Two-dimensional H₂⁺ at a bond length of 0.5, odd in z: finding a lower bound with a short, complete proof

An electron moves in the xz plane around two fixed nuclei on the z axis: A, of charge 1, at z = −0.25, and B, of charge 1, at z = 0.25. Its distances are a from A and b from B. E is the lowest level that is odd in z. In atomic units, without the constant Coulomb energy between A and B,
  H = −∇²/2 + V, with V = −1/a − 1/b.
A large variational calculation gives E ≈ −1.24712 (computed), and the continuum for this symmetry starts at 0. The task is to prove a lower bound without a basis set.

The configurations are |a − b| ≤ 0.5 ≤ a + b. Let c = (a² + b² − 0.25)/(2ab), the cosine of the angle between the directions to A and B. Also z = (a² − b²)/1. The lowest state is unique and has no nodes beyond those that its symmetry forces, so it is χ times a function of a and b that is symmetric in a and b, where χ = z. As ∇²χ = 0, ∇²(χf) = χΔf, where Δf = ∇²f + 2∇χ·∇f/χ. Then
  |∇a|² = 1, |∇b|² = 1, ∇a·∇b = c, Δa = 1/(2az) + 3/a, Δb = 3/b − 1/(2bz).

The local energy of φ = χ exp(−S) is
  W = Hφ/φ = V + ΔS/2 − |∇S|²/2.
For any state ψ of this form, integration by parts gives ⟨ψ|H − W|ψ⟩ = ∫|∇ψ − ψ∇φ/φ|²/2 ≥ 0, so E ≥ inf W (Barta's inequality). Here S must be finite inside the region. It may have cusps, but no kink across a line, which would add a delta function to W. To be checked by hand, the proof must be short, so allow at most 20 terms in the numerator of W minus a constant, as one fraction in a and b. Limits are for ε → 0⁺. Proved bounds are rounded outwards.

A beam search adds simple terms to S one at a time, within that limit, with constants sized from the variational calculation. At each step it keeps up to three forms of S, judged by their gap to the computed E and the length of the numerator, and in all it tries only a few. The steps below retrace the winning form, and show in hindsight that all but the last fall short of the final bound. Each new term is compared with others that are picked afterwards, from those that do clearly worse, or from the best few of those that are too long for the search.

Start with S = α(a + b), for which
  W = α/(4az) − α/(4bz) + (3α − 2)/(2a) + (3α − 2)/(2b) − α² − α²c.
A search over simple configurations finds a few that bound inf W from above.
  At a = 0.5 + ε, b = ε (at B), εW tends to C₁ = α/2 − 1, which must not be negative.
  At a = 1/ε + 0.5, b = 1/ε (far away, on the axis, on the side of B), W tends to W₁ = −2α².
So inf W ≤ W₁ + 8C₁ = −2α² + 4α − 8 = −6 − 2(α − 1)². Whatever the coefficients, that is at most −6.

Some candidates for a term βf, with all the coefficients optimized (computed):
  f | terms in the numerator | best β | inf W
  a²/(2 + a) + b²/(2 + b) | 58 | −0.94 | −2.7
  ln(a + b) | 15 | 0.65 | −1.4
  a² + b² | 19 | no gain (meaning under about 1% of what is left to gain)
The winning form has f = ln(a + b), for which Δf = −(1 − 8a² − 16ab − 8b²)/(4ab(a + b)²), so that S = α(a + b) + β ln(a + b).
The optimum has α ≈ 0.695 and β ≈ 0.653. To leave room to round the coefficients, aim for E ≥ −1.45.

Round the coefficients to fractions one at a time, optimizing the rest again. Repeat with larger denominators, and keep the shortest proof found. With S = 2(a + b)/3 + 2 ln(a + b)/3,
  ∂S/∂a = 2/3 + 2/(3(a + b)) = 2(1 + a + b)/(3(a + b))
  ∂S/∂b = 2/3 + 2/(3(a + b)) = 2(1 + a + b)/(3(a + b))
  ΔS = 1/(3az) − 1/(3bz) + 2/a + 2/b + 1/(3az(a + b)) − 1/(3bz(a + b)) + 2/(a(a + b)) + 2/(b(a + b)) − 4(1 + c)/(3(a + b)²)
Multiply W + 1.45 by D = 180ab(a + b)², which is positive, one part at a time:
  D(V + 1.45) = −180a³ − 540a²b − 540ab² − 180b³ + 261a³b + 522a²b² + 261ab³
  DΔS/2 = −15 − 30a − 30b + 120a² + 240ab + 120b² + 180a³ + 540a²b + 540ab² + 180b³
  D|∇S|²/2 = 40ab(1 + a + b)² + 10(1 + a + b)²(−1 + 4a² + 4b²) + 40ab(1 + a + b)²
    = −10 − 20a − 20b + 30a² + 60ab + 30b² + 80a³ + 240a²b + 240ab² + 80b³ + 40a⁴ + 160a³b + 240a²b² + 160ab³ + 40b⁴
  N = D(W + 1.45) = −5 − 10a − 10b + 90a² + 180ab + 90b² − 80a³ − 240a²b − 240ab² − 80b³ − 40a⁴ + 101a³b + 282a²b² + 101ab³ − 40b⁴
Using the symmetry, put a = 1/4 + v/4 + w and b = 1/4 − v/4 + w, with 0 ≤ v ≤ 1 and w ≥ 0. Then
  64N = 261 + 4176w − 261v² + 2016w² − 2088v²w − 15104w³ − 4176v²w² + 25856w⁴
    = 83w²(8 − 17w)² + 1868w(1 − 2w)² + 261(1 + 8w + 16w²)(1 − v²) + 220w + 1869w⁴
In the final forms, every term is a product of squares and of factors that are nonnegative in the allowed ranges, so W ≥ −1.45 everywhere, and E ≥ −1.45.